Spin-3/2 Ising model on the stacked kagome lattice, with J₁, J₁′, h and D

The infinite stacked kagome lattice consists of the integer points (x, y, z) with x and y not both even, with metric R² = x² + xy + y² + z². Each site has a doubled spin S = ±1 or ±3, and H = Σ J SᵢSⱼ + Σ D Sᵢ² − Σ h Sᵢ, counting each pair once, with couplings labelled by symmetry class.

class | R² | example | pairs per site
1 | 1 | (1,0,0) to (0,1,0), Δz = 0 | 2
1′ | 1 | (1,0,0) to (1,0,1), Δz = ±1 | 1

Bound the ground-state energy per site, E₀, for (J₁, J₁′, h, D) = (−3, 2, 5, 3), (10, 11, 102, 15) and (5, 1, 3, 1).

With spatial averages M = ⟨S⟩, Q = ⟨S²⟩ and C = ⟨SᵢSⱼ⟩, the energy per site is E = 2J₁C₁ + J₁′C₁′ − hM + DQ. An inequality that holds in every state of a small cluster can be averaged over all the cluster's symmetry images. That makes it a linear constraint on these moments in any configuration, periodic or not. Below, a, b, c, … are the values on a cluster's sites, in order, and brackets give the classes of their pairs. Each step adds a constraint that the last optimum violates, and minimizes E again. The steps were picked from a wider search, with the final certificate known.

For (−3, 2, 5, 3), E = −5M + 3Q − 6C₁ + 2C₁′. Term by term, E ≥ −84 at the moments (M, Q, C₁, C₁′) = (3, 1, 9, −9).
On the site a (1,0,0), ⟨(a−2)²⟩ = 4 − 4M + Q ≥ 1, as the sum is odd, so L₁ = 3 − 4M + Q ≥ 0. It was −8 at the last optimum; now linear programming gives E ≥ −74 at (1, 1, 9, −9).
On (1,0,0), (1,0,1) [in class 1′], (a+b−1)² ≥ 1 gives L₂ = −2M + Q + C₁′ ≥ 0. It was −10; now E ≥ −54 at (1, 1, 9, 1).
On (1,0,0), (0,1,0) [in class 1], (a−b+1)² ≥ 1 gives L₃ = Q − C₁ ≥ 0. It was −8; now E ≥ −48 at (3, 9, 9, −3).
On the sites of L₂, (a+b−3)² ≥ 1 gives L₄ = 4 − 6M + Q + C₁′ ≥ 0. It was −8; now E ≥ −46 at (1, 9, 9, −7).
On the sites of L₂, −3a − 3b + ab ≥ −9 in all 4² states, so L₅ = 9 − 6M + C₁′ ≥ 0. It was −4; now E ≥ −45 at (0, 9, 9, −9).
The certificate is E + 45 = 3L₃ + (5/6)L₅ + 3(9 − C₁) + (7/6)(9 + C₁′), in which no term is negative. From above, a search of periodic cells suggests S = −3 where z ≡ 0 mod 2; otherwise S = +3 (6-site cell). Per cell SᵢSⱼ sums to 108 over 12 and −54 over 6 pairs, which matches the optimum, so E₀ = −45.
Relative to the ordering energy (a uniformly random configuration’s energy minus this one’s), 15 + 45 = 60, the gap went 65%, 48%, 15%, 5.0%, 1.7%, 0, and dropping one constraint reopens it to 15% (L₃) or 1.7% (L₅). For general couplings the multipliers are D on L₃, h/6 on L₅, −2J₁ − D on (9 − C₁) and (6J₁′ − h)/6 on (9 + C₁′). Varying h alone, the proof holds for 0 ≤ h ≤ 12. Above 12 the structure is beaten by S = +3 everywhere, with moments (3, 9, 9, 9).

For (10, 11, 102, 15), E = −102M + 15Q + 20C₁ + 11C₁′. With L₁ to L₅, E ≥ −276 at (2, 5, −9, 3).
On the sites of L₃, (a+b−1)² ≥ 1 gives L₆ = −2M + Q + C₁ ≥ 0. It was −8; now E ≥ −144 at (0, 9, −9, −9).
On the equilateral triangle a (1,0,0), b (0,1,0), c (1,1,0) [all pairs in class 1], (a+b+c−2)² ≥ 1 gives L₇ = 1 − 4M + Q + 2C₁ ≥ 0. It was −8; now E ≥ −80 at (1, 5, −1, −3).
On a (1,0,0), b (0,1,0), c (1,1,0), d (1,0,1), e (0,1,1), f (1,1,1), add these lines, whose means follow the arrows:
  −8(a + b + c + d + e + f) → −48M
  a² + b² + c² + d² + e² + f² → 6Q
  ab + ac + bc + de + df + ef → 6C₁
  2(ad + be + cf) → 6C₁′
Over 4⁶ states the least sum is −38, so L₈ = 19 − 24M + 3Q + 3C₁ + 3C₁′ ≥ 0. It was −2; now E ≥ −224/3 at (2/3, 19/3, −7/3, −5).
The certificate is E + 224/3 = L₂ + 2L₅ + 6L₇ + (8/3)L₈. Take S = −3 at (1,1,1); S = −1 at (1,0,0), (0,1,0); otherwise S = +3, with periods (2,0,0), (0,2,0), (0,0,2) (6-site cell). Per cell SᵢSⱼ sums to −28 over 12 and −30 over 6 pairs, which matches the optimum, so E₀ = −224/3.
Relative to the ordering energy, 75 + 224/3 = 449/3, the gap went 135%, 46%, 3.6%, 0, and dropping one constraint reopens it to 1.8% (L₂), 1.8% (L₅), 27% (L₇) or 3.6% (L₈). The simpler choice of S = −1 where x + y ≡ 0 mod 2; otherwise S = +3 (3-site cell) has moments (5/3, 19/3, 1, 19/3), so the certificate's nonzero terms are L₂ = 28/3, L₅ = 16/3, L₇ = 8/3 and L₈ = 20, and it lies 28/3 + 2·(16/3) + 6·(8/3) + (8/3)·20 = 268/3 above the lower bound.

For (5, 1, 3, 1), E = −3M + Q + 10C₁ + C₁′. With L₁ to L₈, E ≥ −85 at (−3, 5, −9, −9).
On the sites of L₇, (a+b+c)² ≥ 1 gives L₉ = −1 + 3Q + 6C₁ ≥ 0. It was −40; now E ≥ −130/3 at (0, 9, −13/3, −9).
On the sites of L₇, ab + ac + bc ≥ −9 in all 4³ states, so L₁₀ = 3 + C₁ ≥ 0. It was −4/3; now E ≥ −61/2 at (1/2, 7, −3, −6).
On the sites of L₈, add:
  −6(a + b + c + d + e + f) → −36M
  a² + b² + c² + d² + e² + f² → 6Q
  2(ab + ac + bc + de + df + ef) → 12C₁
  2(ad + be + cf) → 6C₁′
Over 4⁶ states the least sum is −44, so L₁₁ = 22 − 18M + 3Q + 6C₁ + 3C₁′ ≥ 0. It was −2; now E ≥ −91/3 at (1/3, 19/3, −3, −17/3).
The certificate is E + 91/3 = (3/4)L₂ + (19/2)L₁₀ + (1/12)L₁₁. Take S = −3 at (0,1,0), (1,1,1); S = +3 at (1,1,0), (0,1,1); otherwise S = +1, with periods (2,0,0), (0,2,0), (0,0,2) (6-site cell). Per cell SᵢSⱼ sums to −36 over 12 and −34 over 6 pairs, which matches the optimum, so E₀ = −91/3.
Relative to the ordering energy, 5 + 91/3 = 106/3, the gap went 155%, 37%, 0.47%, 0, and dropping one constraint reopens it to 4.7% (L₂), 35% (L₁₀) or 0.47% (L₁₁). For general couplings the multipliers are (2J₁′ − h + 4D)/4 on L₂, D − J₁′ on L₇, (4J₁ + 2J₁′ − h)/2 on L₁₀ and (2J₁′ + h − 4D)/12 on L₁₁. Varying h alone, the proof holds for 2 ≤ h ≤ 6. Below 2 the structure is beaten by S = −3 where x + z ≡ 0 mod 2; otherwise S = +3 (6-site cell), with moments (0, 9, −3, −9). Above 6 it is beaten by S = +1 at (1,0,1); S = −3 at (0,1,0), (1,1,1); otherwise S = +3, with periods (2,0,0), (0,2,0), (0,0,2) (6-site cell), with moments (2/3, 23/3, −3, −5).

The searches whose results were kept took 0.2 s.